The saturation field of the Hubbard model with correlated hopping on a chain with four-rings and five sites per cell

Spin-½ electrons move on an infinite one-dimensional lattice with sites A, B, C, D and E in each cell. Each cell's bonds, with the far end's cell offset in brackets, are of four types:
  α: A–D, B–E(1)
  β: A–E, B–D(1)
  γ: B–E, A–D(1)
  δ: C–D, C–E
Coordination numbers are 3 for A and B, 2 for C, and 4 for D and E.

  H = Σ_bonds [−t T_ij + κ(X_ij + X_ji)] + Σ_sites U d_i,

with T_ij = Σ_σ (c†_iσ c_jσ + h.c.), n_i = n_i↑ + n_i↓, d_i = n_i↑ n_i↓ and X_ij = Σ_σ (c†_iσ c_jσ + h.c.) n_i,−σ. Here t = 1, κ = −0.5 and U = 6. There is n = 1 electron per site. A field adds −ω times the total Sᶻ. What is the least ω = ω_c at which the state with all spins up is a ground state?

Bounds are rounded outwards (lower ones down, upper ones up), and Lanczos's values of Δ up. Percentages come from the printed bounds.

A lower bound on ω_c. The polarized state cannot hop, and is an eigenstate of H with energy 0 per site. If one flipped spin changes H by Δ, a dilute gas of them wins for ω < −Δ. Apply −2 S⁻_A − 2 S⁻_B − S⁻_C + 2 S⁻_D + 2 S⁻_E, summed over the cells R with phase exp(ikR) at k = 0. Lanczos's recursion from this state has the diagonal elements 0, 6, ≈5.9433, ≈6.0064, ≈6.0742 and squared couplings 513/17, 77195/1938, ≈20.995, ≈22.436. Numbers marked ≈ are rounded from exact fractions, which the later steps use. Two vectors give Δ = 3 − √(9 + 513/17) ≤ −3.2591, and further ones −4.5070, −4.8044 and −4.8862.
A larger basis has every configuration, up to translation, that H reaches in a few steps from a flip within one site. With 145 of them, the lowest Δ is about −4.941 at k = 0, −4.902 at π/6, −4.787 at π/3, −4.601 at π/2, −4.353 at 2π/3, −4.070 at 5π/6 and −3.880 at π. At k = 0 the proved bounds are:
steps | configurations | ω_c is at least
1 | 21 | 3.2897
2 | 45 | 4.5323
3 | 69 | 4.8247
4 | 95 | 4.9114
6 | 145 | 4.9414
9 | 219 | 4.9444
12 | 295 | 4.9445
The flip can also fall apart. A hole at k = 0 changes H by at most −3.3166, and a distant down electron at k = 0 by at most −0.6332, so ω_c ≥ 3.9498, which is no better.

An upper bound. Spread the terms of one cell of H − ωSᶻ − μ Σ n_i over equivalent places in a cluster operator h, or in several (I, II, …). The whole is then a positive sum of symmetric copies of these, so if all spins up is lowest in each, it is an exact ground state. The table has the least ω for which this was proved, with each type of term's total shared equally and with the shares optimized. In equal sharing, each of several clusters counts once for every symmetric copy that it has per cell. The equivalent sites are A ~ B and D ~ E. Sites are named by position, so B1 is site B of cell 1.
row | sites | bonds | equal weights | optimized | excess over 4.9445 | seconds
(a) | A0 E0; C0 D0; A0 D0; A0 D1 | 1β; 1δ; 1α; 1γ | 7.817 | 7.325 | 48% | 0.2
(b) | A0 C0 E0; A0 D0 D1 | 1β 1δ; 1α 1γ | 7.370 | 6.619 | 34% | 0.2
(c) | A0 D0 E0; A0 C1 D1 | 1α 1β; 1γ 1δ | 7.370 | 6.619 | 34% | 0.2
(d) | A0 C0 D0 E0; A0 B0 E0 D1 | 1α 1β 2δ; 2β 2γ | 7.193 | 6.174 | 25% | 0.5
(e) | A0 D0 E0 D1; A0 C0 D0 E0 | 1α 1β 1γ; 1α 1β 2δ | 8.184 | 6.040 | 22% | 0.5
(f) | A0 B0 C0 D0 E0 | 1α 1β 1γ 2δ | 6.818 | 5.995 | 21% | 0.3
(g) | A0 C0 D0 E0 D1 | 1α 1β 1γ 2δ | 6.007 | 5.907 | 19% | 0.3
(h) | A0 B0 A1 C1 D1 E1 | 2α 2β 1γ 2δ | 6.543 | 5.697 | 15% | 1
(i) | A0 B0 E0 A1 C1 D1 E1 | 2α 3β 2γ 2δ | 6.156 | 5.497 | 11% | 5
(j) | A0 B0 A1 B1 C1 D1 E1 | 2α 2β 2γ 2δ | 6.113 | 5.578 | 13% | 2

Row (i) is best, and equal weights reach only 6.007. Result: 4.9445 ≤ ω_c ≤ 5.497. So no larger complex can lie more than 0.5525 per flip below the best of the trial states. The upper bound comes from row (i), by a separate certificate that is not shown.